He₂³⁺ at a bond length of 1 in a trap, lowest σu state: finding a lower bound with a short, complete proof

An electron moves around two fixed nuclei on the z axis: A, of charge 2, at z = −0.5, and B, of charge 2, at z = 0.5. Its distances are a from A, b from B and r from the origin. A harmonic trap of frequency 5 is centred on the origin. E is the lowest level with angular momentum 0 about the z axis that is odd in z. In atomic units, without the constant Coulomb energy between A and B,
  H = −∇²/2 + V, with V = −2/a − 2/b + 25r²/2.
A large variational calculation gives a computed E, which guides the searches but is not used in the proofs. The task is to prove a lower bound without a basis set, and to find an upper bound.

Use the prolate spheroidal coordinates λ = a + b and μ = a − b, and let p = λ² − μ², so that λ ≥ 1, −1 ≤ μ ≤ 1 and V = 25(−1 + λ² + μ²)/8 − 8λ/p. The lowest state is unique and has no nodes beyond those that its symmetry forces, so it is χ times a function of λ and μ that is even in μ, where χ = z. As ∇²χ = 0, ∇²(χf) = χΔf, where Δf = ∇²f + 2∇χ·∇f/χ. Then
  |∇λ|² = 4(λ² − 1)/p, |∇μ|² = 4(1 − μ²)/p, ∇λ·∇μ = 0, Δλ = 16λ/p − 8/(λp), Δμ = 8/(μp) − 16μ/p.

The local energy of φ = χ exp(−S) is
  W = Hφ/φ = V + ΔS/2 − |∇S|²/2.
For any state ψ of this form, integration by parts gives ⟨ψ|H − W|ψ⟩ = ∫|∇ψ − ψ∇φ/φ|²/2 ≥ 0, so E ≥ inf W (Barta's inequality). Here S must be finite inside the region. It may have cusps, but no kink across a surface, which would add a delta function to W. To be checked by hand, the proof must be short, so allow at most 25 terms in the numerator of W minus a constant, as one fraction in λ and μ. Limits are for ε → 0⁺. Proved bounds are rounded outwards.

A beam search adds simple terms to S one at a time, within that limit, with constants sized from the variational calculation. At each step it keeps up to three forms of S, judged by their gap to the computed E and the length of the numerator, and in all it tries about 80. The steps below retrace the winning form, and show in hindsight that all but the last fall short of the final bound. Each new term is compared with others that are picked afterwards, from those that do clearly worse, or from the best few of those that are too long for the search.

Start with S = αλ, for which
  W = −4α/(λp) − 2α²(λ² − 1)/p + 25(−1 + λ² + μ²)/8 + 8(α − 1)λ/p.
A search over simple configurations finds a few that bound inf W from above.
  At λ = 1.5, μ = 0 (in the midplane), W is W₁ = −10α²/9 + 112α/27 − 137/96.
  At λ = 1, μ = 0 (between A and B, in the midplane), W is W₂ = 4α − 8.
So inf W ≤ 2W₁/3 + W₂/3 = −20α²/27 + 332α/81 − 521/144 = 39889/19440 − (30α − 83)²/1215. Whatever the coefficients, that is at most 2.1.

Some candidates for a term βf, with all the coefficients optimized (computed):
  f | terms in the numerator | best β | inf W
  ln(3 + λ + μ) + ln(3 + λ − μ) | 27 | −2.8 | 2.85
  μ²/(0.5 + λ) | 21 | 0.26 | 2.66
  ln(0.5 + μ²) | 17 | 0.15 | 2.97
The winning form has f = ln(0.5 + μ²), for which Δf = (8(3 − 5μ²)/(0.5 + μ²) + 16(μ⁴ − μ²)/(0.5 + μ²)²)/p, so that S = αλ + β ln(0.5 + μ²) and
  W = −4α/(λp) − 2α²(λ² − 1)/p + 25(−1 + λ² + μ²)/8 + 8(α − 1)λ/p + 4β(1 − μ²)/(p(0.5 + μ²)) + 8β/(p(0.5 + μ²)) − 16βμ²/(p(0.5 + μ²)) − 8(β² + β)μ²(1 − μ²)/(p(0.5 + μ²)²).
A search over simple configurations finds a few that bound inf W from above.
  At λ = 1.25, μ = 1 (on the axis, 0.13 from B), W is W₁ = −2α² + 544α/45 − 256β/27 − 14855/1152.
  At λ = 1.5, μ = 0.5 (0.50 from B), W is W₂ = −5α²/4 − 4β²/3 + 14α/3 + 10β/3 − 21/16.
So inf W ≤ W₁/4 + 3W₂/4 = −23α²/16 − β² + 587α/90 + 7β/54 − 19391/4608, which is concave. Whatever the coefficients, that is at most 3.2.

Some candidates for a term γf, with all the coefficients optimized (computed):
  f | terms in the numerator | best γ | inf W
  μ⁴ | 18 | no gain (meaning under about 1% of what is left to gain)
  1/λ | 23 | 0.50 | 3.36
  ln(λ) | 20 | −0.89 | 3.44
  λ² | 20 | 0.34 | 3.68
  λμ² | 21 | no gain
  ln(3 + λ) | 30 | −12 | 3.60
The winning form has f = λ², for which Δf = 8(5λ² − 3)/p, so that S = αλ + β ln(0.5 + μ²) + γλ² and
  W = −4α/(λp) + 4γ(λ² − 1)/p − 8γ/p + 25(−1 + λ² + μ²)/8 + 8(α − 1)λ/p + 16γλ²/p + 4β(1 − μ²)/(p(0.5 + μ²)) + 8β/(p(0.5 + μ²)) − 16βμ²/(p(0.5 + μ²)) − 8(β² + β)μ²(1 − μ²)/(p(0.5 + μ²)²) − 2(α + 2γλ)²(λ² − 1)/p.
A search over simple configurations finds a few that bound inf W from above.
  At λ = 1.5, μ = 0.75 (0.38 from B), W is W₁ = −40α²/27 − 80αγ/9 − 896β²/867 − 40γ²/3 + 448α/81 − 1600β/2601 + 176γ/9 − 1667/1152.
  At λ = 1, μ = 2/3 (between A and B, 0.17 from B), W is W₂ = −1152β²/289 + 36α/5 + 2808β/1445 + 72γ/5 − 1171/90.
  At λ = 2, μ = 0 (in the midplane), W is W₃ = −3α²/2 − 12αγ − 24γ² + 7α/2 + 6β + 17γ + 43/8.
So inf W ≤ 2W₁/3 + W₂/4 + W₃/12 = −721α²/648 − 187αγ/27 − 4384β²/2601 − 98γ²/9 + 56171α/9720 + 44923β/78030 + 9749γ/540 − 32569/8640, which is concave. Whatever the coefficients, that is at most 3.8.

Some candidates for a term δf, with all the coefficients optimized (computed):
  f | terms in the numerator | best δ | inf W
  ln(λ) | 23 | 0.82 | 3.88
  μ⁴ | 21 | 0.012 | 3.72
  ln(3 + μ) + ln(3 − μ) | 32 | −0.39 | 3.74
  λμ² | 25 | 0.013 | 3.70
  ln(0.3 + μ²) | 32 | −0.17 | 3.79
The winning form has f = ln(λ), for which Δf = 4(3 − 1/λ²)/p, so that S = αλ + β ln(0.5 + μ²) + γλ² + δ ln(λ) and
  W = −2δ(λ² − 1)/(λ²p) − 4δ/(λ²p) − 4α/(λp) + 4γ(λ² − 1)/p + 8(δ − γ)/p + 25(−1 + λ² + μ²)/8 + 8(α − 1)λ/p + 16γλ²/p + 4β(1 − μ²)/(p(0.5 + μ²)) + 8β/(p(0.5 + μ²)) − 16βμ²/(p(0.5 + μ²)) − 8(β² + β)μ²(1 − μ²)/(p(0.5 + μ²)²) − 2(δ/λ + α + 2γλ)²(λ² − 1)/p.
A search over simple configurations finds a few that bound inf W from above.
  At λ = 1/ε + 1, μ = 1 (far away, on the axis, on the side of B), ε²W tends to C₁ = 25/8 − 8γ², which must not be negative.
  At λ = 1.5, μ = 2/3 (0.42 from B), W is W₁ = −18α²/13 − 108αγ/13 − 24αδ/13 − 4608β²/3757 − 162γ²/13 − 72γδ/13 − 8δ²/13 + 336α/65 + 864β/1445 + 1188γ/65 + 184δ/65 − 25291/18720.
  At λ = 1, μ = 2/3 (between A and B, 0.17 from B), W is W₂ = −1152β²/289 + 36α/5 + 2808β/1445 + 72γ/5 + 36δ/5 − 1171/90.
So inf W ≤ 39W₁/49 + 10W₂/49 + C₁/12 = −54α²/49 − 324αγ/49 − 72αδ/49 − 25344β²/14161 − 1556γ²/147 − 216γδ/49 − 24δ²/49 + 1368α/245 + 61776β/70805 + 612γ/35 + 912δ/245 − 122429/35280, which is concave. Whatever the coefficients, that is at most 3.912.

Some candidates for a term ηf, with all the coefficients optimized (computed):
  f | terms in the numerator | best η | inf W
  1/(3 + μ) + 1/(3 − μ) | 51 | 0.58 | 3.952
  μ⁴ | 24 | 0.016 | 3.934
The winning form has f = μ⁴, for which Δf = 16(5μ² − 7μ⁴)/p, so that S = αλ + β ln(0.5 + μ²) + γλ² + δ ln(λ) + ημ⁴.
The optimum has α ≈ 0.282, β ≈ 0.180, γ ≈ 0.606, δ ≈ 0.809 and η ≈ 0.0161. To leave room to round the coefficients, aim for E ≥ 3.92.

Round the coefficients to fractions one at a time, optimizing the rest again. Repeat with larger denominators, and keep the shortest proof found. With S = 0.285λ + 0.18 ln(0.5 + μ²) + 0.605λ² + 0.81 ln(λ) + 0.015μ⁴,
  p(V − 3.92) = −8λ − 7.045λ² + 3.125λ⁴ + 7.045μ² − 3.125μ⁴
  pΔS/2 = −1.62/λ² − 1.14/λ − 2.4 + 2.28λ + 12.1λ² + 0.6μ² − 0.84μ⁴ + 2.16/(0.5 + μ²) − 3.6μ²/(0.5 + μ²) − 1.44μ²/(0.5 + μ²)² + 1.44μ⁴/(0.5 + μ²)²
  p|∇S|²/2 = 2(0.81/λ + 0.285 + 1.21λ)²(λ² − 1) + 2(1 − μ²)(0.06μ³ + 0.36μ/(0.5 + μ²))²
The variables separate, as p(W − 3.92) = F + G with
  F = −0.3078/λ² − 0.2166/λ + 0.37065 − 5.264λ + 3.90035λ² − 1.3794λ³ + 0.1968λ⁴
  G = 7.645μ² − 3.965μ⁴ + 2.16/(0.5 + μ²) − 3.6μ²/(0.5 + μ²) − 1.44μ²/(0.5 + μ²)² + 1.44μ⁴/(0.5 + μ²)² − 2(1 − μ²)(0.06μ³ + 0.36μ/(0.5 + μ²))²
Numerically, F is lowest near λ = 1.00, at −2.7000, and G near μ = 0.60, at 2.7051. As p > 0, it is enough to prove F ≥ −2.703 and G ≥ 2.703.
Clearing the denominators of F,
  N = 20000λ²(2.703 + F) = −6156 − 4332λ + 61473λ² − 105280λ³ + 78007λ⁴ − 27588λ⁵ + 3936λ⁶
Put λ = 1 + v, with v ≥ 0. Then
  N = 60 + 478v − 3165v² + 9588v³ − 893v⁴ − 3972v⁵ + 3936v⁶
Rounding each coefficient down gives N ≥ 10Q, where
  Q = 6 + 47v − 320v² + 950v³ − 90v⁴ − 400v⁵ + 390v⁶
    Its terms come closest to cancelling near v = 0.34, so try simple squares, including some that are small there, and choose among them by linear programming:
    = 2v(1 − 4v + 3v²)²(23 + 20v) + 6 + v + 8v² + 258v³ + 134v⁴ + 146v⁵ + 30v⁶
Clearing the denominators of G,
  M = 5000(1 + 2μ²)²(G − 2.703) = 8085 − 42619μ² + 40135μ⁴ + 72700μ⁶ − 77680μ⁸ + 144μ¹²
Using the symmetry, take 0 ≤ μ ≤ 1. Then
  M = 8085 − 42619μ² + 40135μ⁴ + 72700μ⁶ − 77680μ⁸ + 144μ¹²
    Its terms come closest to cancelling near μ² = 0.36, so try simple squares, including some that are small there, and choose among them by linear programming:
    = 3537(1 − μ⁴)(4 − 11μ²)²/7 + 1846μ²(1 − 3μ²)²(1 − μ²) + 3/7 + μ²/7 + 2μ⁴ + 3814μ⁶/7 + 515μ⁸/7 + 144μ¹²
In the final forms, every term is a product of squares and of factors that are nonnegative in the allowed ranges, so W ≥ 3.92 everywhere, and E ≥ 3.92.

For an upper bound, try ψ = χP exp(−S), with S = αλ and P a polynomial. With the parameters optimized (computed), a constant polynomial gives 4.230.
For one more term in it, eight candidates are tried. The best, and a few of those that do clearly worse, would give:
  λμ²: 4.182
  λ³: 4.110
  λ: 4.122
  (1 − μ²)(λ² − 1): 4.229
Keep λ³.
The other seven are tried for the next term, and are listed in the same way:
  λμ²: 4.068
  λ: 4.108
  μ⁴: 4.081
  λ²μ²: 4.064
  μ²: 4.074
Keep λ²μ².

Take S = 9λ/2 and P = 3 + 8λ³ − 2λ²μ². By the variational principle E ≤ ⟨WP² + |∇P|²/2⟩/⟨P²⟩, where ⟨X⟩ is the mean of X with weight |χ|² exp(−2S). Here
  W = V + ΔS/2 − |∇S|²/2 = −18/(λp) + 81/(2p) − 25/8 + 28λ/p − 81λ²/(2p) + 25λ²/8 + 25μ²/8
  P² = 9 + 48λ³ − 12λ²μ² + 64λ⁶ − 32λ⁵μ² + 4λ⁴μ⁴
  |∇P|²/2 = −32(36λ⁴ − 12λ³μ² − 36λ⁶ − λ⁴μ² + λ²μ⁴ + 12λ⁵μ²)/p
The volume element times |χ|² is proportional to λ²μ²(λ² − μ²), with μ from 0 to 1 and λ from 1 to ∞. Every integrand is then a polynomial times exp(−kλ), and the integrals Aₙ of λⁿ exp(−kλ) obey Aₙ = A₀ + nAₙ₋₁/k.
With the exact means, ⟨P²⟩ ≈ 319.30 and ⟨WP² + |∇P|²/2⟩ ≈ 1297.9, which proves E ≤ 4.065.

Together, 3.92 ≤ E ≤ 4.065, a window of 0.145.